Power iteration with two-sided bounds for hard-core bosons on a strip of three triangles

The bonds ⟨ij⟩ are 1–2, 1–3, 2–3, 2–4, 3–4, 3–5, 4–5. N bosons, at most one to a site, have H = Σ [V nᵢnⱼ − t(bᵢ†bⱼ + bⱼ†bᵢ)]. Enclose the lowest eigenvalue E₀ for
  (a) N = 2; t = 2 on 1–3, 3–5 and 3 elsewhere; V = −4 on 1–3, 3–5, 4 on 2–3, 3–4 and 8 elsewhere
  (b) N = 2; t = 1; V = 1
  (c) N = 2; t = 2 on 2–4, 3 on 1–3, 3–5 and 1 elsewhere; V = 3 on 1–2, 2–4, 4–5 and 1 elsewhere
  (d) N = 2; t = 2; V = 3

Bounds are rounded outwards (lower ones down, upper ones up). Percentages come from the rounded numbers as printed.

(a) No off-diagonal element is positive, so by Perron–Frobenius some ground state is nonnegative and has every symmetry. Up to the site permutation (1 5)(2 4), the amplitudes (with their weights) are ψ₁ on 11000 (2), ψ₂ on 10100 (2), ψ₃ on 10010 (2), ψ₄ on 10001 (1), ψ₅ on 01100 (2), ψ₆ on 01010 (1). The weight w counts the configurations that share an amplitude. H is symmetric for the squared norm Σ wψ², and ⟨H⟩ = Σ wψ(Hψ)/Σ wψ². On the amplitudes, H acts as
  (Hψ)₁ = 8ψ₁ − 3ψ₂ − 3ψ₃ − 2ψ₅
  (Hψ)₂ = −3ψ₁ − 4ψ₂ − 3ψ₃ − 2ψ₄ − 3ψ₅
  (Hψ)₃ = −3ψ₁ − 3ψ₂ − 3ψ₄ − 2ψ₅ − 3ψ₆
  (Hψ)₄ = −4ψ₂ − 6ψ₃
  (Hψ)₅ = −2ψ₁ − 3ψ₂ − 2ψ₃ + ψ₅ − 3ψ₆
  (Hψ)₆ = −6ψ₃ − 6ψ₅ + 8ψ₆

For any positive ψ, E₀ lies between the least and the greatest ratio Hψ/ψ (Collatz–Wielandt), taken entry by entry. A well-chosen constant minus H amplifies the ground state. Apply 7 − H repeatedly, removing common factors. Each row gives valid bounds, rounded outwards, with the first entry that sets each, and the best are kept:
ψ | Hψ | least ratio | greatest ratio
(1, 1, 1, 1, 1, 1) | (0, −15, −14, −10, −9, −4) | −15.0000 (ψ₂) | 0.0000 (ψ₁)
(7, 22, 21, 17, 16, 11) | (−105, −254, −203, −214, −139, −134) | −15.0000 (ψ₁) | −8.6875 (ψ₅)
(154, 408, 350, 333, 251, 211) | (−1544, −4563, −3820, −3732, −2614, −1918) | −11.2073 (ψ₄) | −9.0900 (ψ₆)
The last ψ has ⟨H⟩ = −9832642/906772 ≤ −10.8435.

Hence −11.2073 ≤ E₀ ≤ −10.8435, a gap of 5.3% of the trial energy's depth below the best unsymmetrized configuration (at −4). Numerically (uncertified) E₀ ≈ −10.8647, so the lower bound has 94% of the slack.

(b) Now
  (Hψ)₁ = ψ₁ − ψ₂ − ψ₃ − ψ₅
  (Hψ)₂ = −ψ₁ + ψ₂ − ψ₃ − ψ₄ − ψ₅
  (Hψ)₃ = −ψ₁ − ψ₂ − ψ₄ − ψ₅ − ψ₆
  (Hψ)₄ = −2ψ₂ − 2ψ₃
  (Hψ)₅ = −ψ₁ − ψ₂ − ψ₃ − ψ₆
  (Hψ)₆ = −2ψ₃ − 2ψ₅ + ψ₆

Apply 2 − H repeatedly:
ψ | Hψ | least ratio | greatest ratio
(1, 1, 1, 1, 1, 1) | (−2, −3, −5, −4, −4, −3) | −5.0000 (ψ₃) | −2.0000 (ψ₁)
(4, 5, 7, 6, 6, 5) | (−14, −18, −26, −24, −21, −21) | −4.2000 (ψ₆) | −3.5000 (ψ₁)
(22, 28, 40, 36, 33, 31) | (−79, −103, −150, −136, −121, −115) | −3.7778 (ψ₄) | −3.5909 (ψ₁)
(123, 159, 230, 208, 187, 177) | (−453, −589, −854, −778, −689, −657) | −3.7404 (ψ₄) | −3.6829 (ψ₁)
The last ψ has ⟨H⟩ = −1227379/331151 ≤ −3.7064.

Hence −3.7404 ≤ E₀ ≤ −3.7064, a gap of 0.92% of the trial energy's depth below the best unsymmetrized configuration (at 0). Numerically E₀ ≈ −3.7065, so the lower bound has over 99% of the slack.

(c) Now
  (Hψ)₁ = 3ψ₁ − ψ₂ − 2ψ₃ − 3ψ₅
  (Hψ)₂ = −ψ₁ + ψ₂ − ψ₃ − 3ψ₄ − ψ₅
  (Hψ)₃ = −2ψ₁ − ψ₂ − ψ₄ − 3ψ₅ − ψ₆
  (Hψ)₄ = −6ψ₂ − 2ψ₃
  (Hψ)₅ = −3ψ₁ − ψ₂ − 3ψ₃ − ψ₅ − ψ₆
  (Hψ)₆ = −2ψ₃ − 2ψ₅ + 3ψ₆

Apply 5 − H repeatedly:
ψ | Hψ | least ratio | greatest ratio
(1, 1, 1, 1, 1, 1) | (−3, −5, −8, −8, −9, −1) | −9.0000 (ψ₅) | −1.0000 (ψ₆)
(8, 10, 13, 13, 14, 6) | (−54, −64, −87, −86, −93, −36) | −6.7500 (ψ₁) | −6.0000 (ψ₆)
(94, 114, 152, 151, 163, 66) | (−625, −748, −1008, −988, −1081, −432) | −6.6490 (ψ₁) | −6.5430 (ψ₄)
The last ψ has ⟨H⟩ = (−117500 − 170544 − 306432 − 149188 − 352406 − 28512)/(17672 + 25992 + 46208 + 22801 + 53138 + 4356) ≤ −6.6086.

Hence −6.6490 ≤ E₀ ≤ −6.6086, a gap of 0.61% of the trial energy's depth below the best unsymmetrized configuration (at 0). Numerically E₀ ≈ −6.6090, so the lower bound has over 99% of the slack.

(d) Now
  (Hψ)₁ = 3ψ₁ − 2ψ₂ − 2ψ₃ − 2ψ₅
  (Hψ)₂ = −2ψ₁ + 3ψ₂ − 2ψ₃ − 2ψ₄ − 2ψ₅
  (Hψ)₃ = −2ψ₁ − 2ψ₂ − 2ψ₄ − 2ψ₅ − 2ψ₆
  (Hψ)₄ = −4ψ₂ − 4ψ₃
  (Hψ)₅ = −2ψ₁ − 2ψ₂ − 2ψ₃ + ψ₅ − 2ψ₆
  (Hψ)₆ = −4ψ₃ − 4ψ₅ + 3ψ₆

Apply 4 − H repeatedly:
ψ | Hψ | least ratio | greatest ratio
(1, 1, 1, 1, 1, 1) | (−3, −5, −10, −8, −7, −5) | −10.0000 (ψ₃) | −3.0000 (ψ₁)
(7, 9, 14, 12, 11, 9) | (−47, −61, −96, −92, −67, −73) | −8.1112 (ψ₆) | −6.0909 (ψ₅)
(75, 97, 152, 140, 111, 109) | (−495, −665, −1064, −996, −755, −725) | −7.1143 (ψ₄) | −6.6000 (ψ₁)
The last ψ has ⟨H⟩ = (−74250 − 129010 − 323456 − 139440 − 167610 − 79025)/(11250 + 18818 + 46208 + 19600 + 24642 + 11881) ≤ −6.8942.

Hence −7.1143 ≤ E₀ ≤ −6.8942, a gap of 3.2% of the trial energy's depth below the best unsymmetrized configuration (at 0). Numerically E₀ ≈ −6.8976, so the lower bound has 98% of the slack.